Barta's rule for the spin-1/2 XXZ model on a graph of six sites and nine bonds

The bonds ⟨ij⟩ are 1–2, 2–3, 2–4, 2–5, 2–6, 3–4, 3–6, 4–5, 5–6. H = Σ J [SᵢˣSⱼˣ + SᵢʸSⱼʸ + Δ SᵢᶻSⱼᶻ], in the sector whose total Sᶻ is N below its maximum. Does Barta's rule, that E₀ ≥ min Hψ/ψ for positive ψ, apply to the lowest level E₀ of the sector named? Enclose that level.
  (a) N = 3; J = 8 on 3–4, 3–6, 4–5, 5–6 and 4 elsewhere; Δ = 0; even under the site swap (3 4)(5 6), even under the site swap (3 5)(4 6) and odd under ↑ ↔ ↓
  (b) N = 3; J = 4; Δ = 3; even under the site swap (3 4)(5 6), even under the site swap (3 5)(4 6) and odd under ↑ ↔ ↓
  (c) N = 3; J = 4; Δ = 2; even under the site swap (3 4)(5 6), even under the site swap (3 5)(4 6) and odd under ↑ ↔ ↓
  (d) N = 3; J = 4; Δ = 1; even under the site swap (3 4)(5 6), even under the site swap (3 5)(4 6) and odd under ↑ ↔ ↓

Bounds are rounded outwards (lower ones down, upper ones up). Percentages come from the rounded numbers as printed.

(a) The amplitudes (with their weights) are ψ₁ on ↓↓↓↑↑↑ (8), ψ₂ on ↓↑↓↓↑↑ (4), ψ₃ on ↓↑↓↑↓↑ (4), ψ₄ on ↓↑↓↑↑↓ (4). The weight w counts the configurations that share an amplitude, up to a sign. H is symmetric for the squared norm Σ wψ², and ⟨H⟩ = Σ wψ(Hψ)/Σ wψ². Now
  (Hψ)₁ = 8ψ₁ + 2ψ₂ + 2ψ₃ + 2ψ₄
  (Hψ)₂ = 4ψ₁ − 2ψ₂ + 8ψ₃
  (Hψ)₃ = 4ψ₁ + 8ψ₂ − 2ψ₃ + 8ψ₄
  (Hψ)₄ = 4ψ₁ + 8ψ₃ − 2ψ₄
The rule needs every off-diagonal element of H to be negative or zero. Around ψ₂ → ψ₁ → ψ₃ → ψ₂ the elements are 4, 2, 8. An odd number are positive, and changing the signs of amplitudes keeps the elements' product. So they cannot all be made negative, and the rule does not apply.

For an upper bound, ψ = (0, −5, 7, −5) has Hψ = (−6, 66, −94, 66) and ⟨H⟩ = (−1320 − 2632 − 1320)/(100 + 196 + 100) = −1318/99 ≤ −13.3131. Yet (3, 2, 3, 2) goes to (38, 32, 38, 32), from which the rule would give the false E₀ ≥ 38/3.

Making every off-diagonal element negative can only lower E₀, as replacing ψ by |ψ| shows, and then the rule holds. That matrix maps (3, 8, 11, 8) to (−30, −116, −162, −116), so E₀ ≥ −162/11 ≥ −14.7273. Completing squares keeps the signs:
  ⟨ψ|H + 27/2|ψ⟩ = (2/23)(8ψ₁ + 23ψ₂ + 16ψ₃)² + (2/23)(8ψ₁ + 16ψ₃ + 23ψ₄)² + (2/391)(−72ψ₁ + 17ψ₃)² + (2284/17)ψ₁² ≥ 0,
so E₀ ≥ −27/2.

Hence −13.5 ≤ E₀ ≤ −13.3131, a gap of 1.4% of the trial energy's depth below the best unsymmetrized configuration (at 0). Numerically (uncertified) E₀ ≈ −13.3475, so the lower bound has 82% of the slack.

(b) Now
  (Hψ)₁ = ψ₁ + 2ψ₂ + 2ψ₃ + 2ψ₄
  (Hψ)₂ = 4ψ₁ − 5ψ₂ + 4ψ₃
  (Hψ)₃ = 4ψ₁ + 4ψ₂ − 17ψ₃ + 4ψ₄
  (Hψ)₄ = 4ψ₁ + 4ψ₃ − 5ψ₄
Around ψ₂ → ψ₁ → ψ₃ → ψ₂ the elements are 4, 2, 4, so again the rule does not apply.

For an upper bound, ψ = (−1, −3, 12, −3) has Hψ = (11, 59, −232, 59) and ⟨H⟩ = (−88 − 708 − 11136 − 708)/(8 + 36 + 576 + 36) = −790/41 ≤ −19.2682. Yet (3, 1, 1, 1) goes to (9, 11, 3, 11), from which the rule would give the false E₀ ≥ 3.

With its off-diagonal elements made negative, H maps (1, 2, 6, 2) to (−19, −38, −122, −38), so E₀ ≥ −61/3 ≥ −20.3334. Better,
  ⟨ψ|H + 97/5|ψ⟩ = (8/45)(5ψ₁ + 18ψ₂ + 5ψ₃)² + (8/45)(5ψ₁ + 5ψ₃ + 18ψ₄)² + (32/45)(10ψ₁ + ψ₃)² + (416/5)ψ₁² ≥ 0,
so E₀ ≥ −97/5.

Hence −19.4 ≤ E₀ ≤ −19.2682, a gap of 3.1% of the trial energy's depth below the best unsymmetrized configuration (at −15). Numerically E₀ ≈ −19.3163, so the lower bound has 64% of the slack.

(c) Now
  (Hψ)₁ = 2ψ₁ + 2ψ₂ + 2ψ₃ + 2ψ₄
  (Hψ)₂ = 4ψ₁ − 4ψ₂ + 4ψ₃
  (Hψ)₃ = 4ψ₁ + 4ψ₂ − 12ψ₃ + 4ψ₄
  (Hψ)₄ = 4ψ₁ + 4ψ₃ − 4ψ₄
Around ψ₂ → ψ₁ → ψ₃ → ψ₂ the elements are 4, 2, 4, so again the rule does not apply.

For an upper bound, ψ = (0, −3, 8, −3) has Hψ = (4, 44, −120, 44) and ⟨H⟩ = (−528 − 3840 − 528)/(36 + 256 + 36) = −612/41 ≤ −14.9268. Yet (2, 1, 1, 1) goes to (10, 8, 4, 8), from which the rule would give the false E₀ ≥ 4.

With its off-diagonal elements made negative, H maps (1, 2, 5, 2) to (−16, −32, −80, −32), so E₀ ≥ −16. Better,
  ⟨ψ|H + 15|ψ⟩ = (4/11)(4ψ₁ + 11ψ₂ + 4ψ₃)² + (4/11)(4ψ₁ + 4ψ₃ + 11ψ₄)² + (4/11)(12ψ₁ + ψ₃)² + 72ψ₁² ≥ 0,
so E₀ ≥ −15.

Hence −15 ≤ E₀ ≤ −14.9268, a gap of 1.5% of the trial energy's depth below the best unsymmetrized configuration (at −10). Numerically E₀ ≈ −14.9579, so the lower bound has 58% of the slack.

(d) Now
  (Hψ)₁ = 3ψ₁ + 2ψ₂ + 2ψ₃ + 2ψ₄
  (Hψ)₂ = 4ψ₁ − 3ψ₂ + 4ψ₃
  (Hψ)₃ = 4ψ₁ + 4ψ₂ − 7ψ₃ + 4ψ₄
  (Hψ)₄ = 4ψ₁ + 4ψ₃ − 3ψ₄
Around ψ₂ → ψ₁ → ψ₃ → ψ₂ the elements are 4, 2, 4, so again the rule does not apply.

For an upper bound, ψ = (0, −1, 2, −1) has Hψ = (0, 11, −22, 11) and ⟨H⟩ = (−44 − 176 − 44)/(4 + 16 + 4) = −11. Yet (3, 2, 2, 2) goes to (21, 14, 14, 14), from which the rule would give the false E₀ ≥ 7.

With its off-diagonal elements made negative, H maps (3, 6, 11, 6) to (−37, −74, −137, −74), so E₀ ≥ −137/11 ≥ −12.4546. Better,
  ⟨ψ|H + 11|ψ⟩ = 8(ψ₁ + 2ψ₂ + ψ₃)² + 8(ψ₁ + ψ₃ + 2ψ₄)² + 96ψ₁² ≥ 0,
so E₀ ≥ −11. The bounds meet, so E₀ = −11.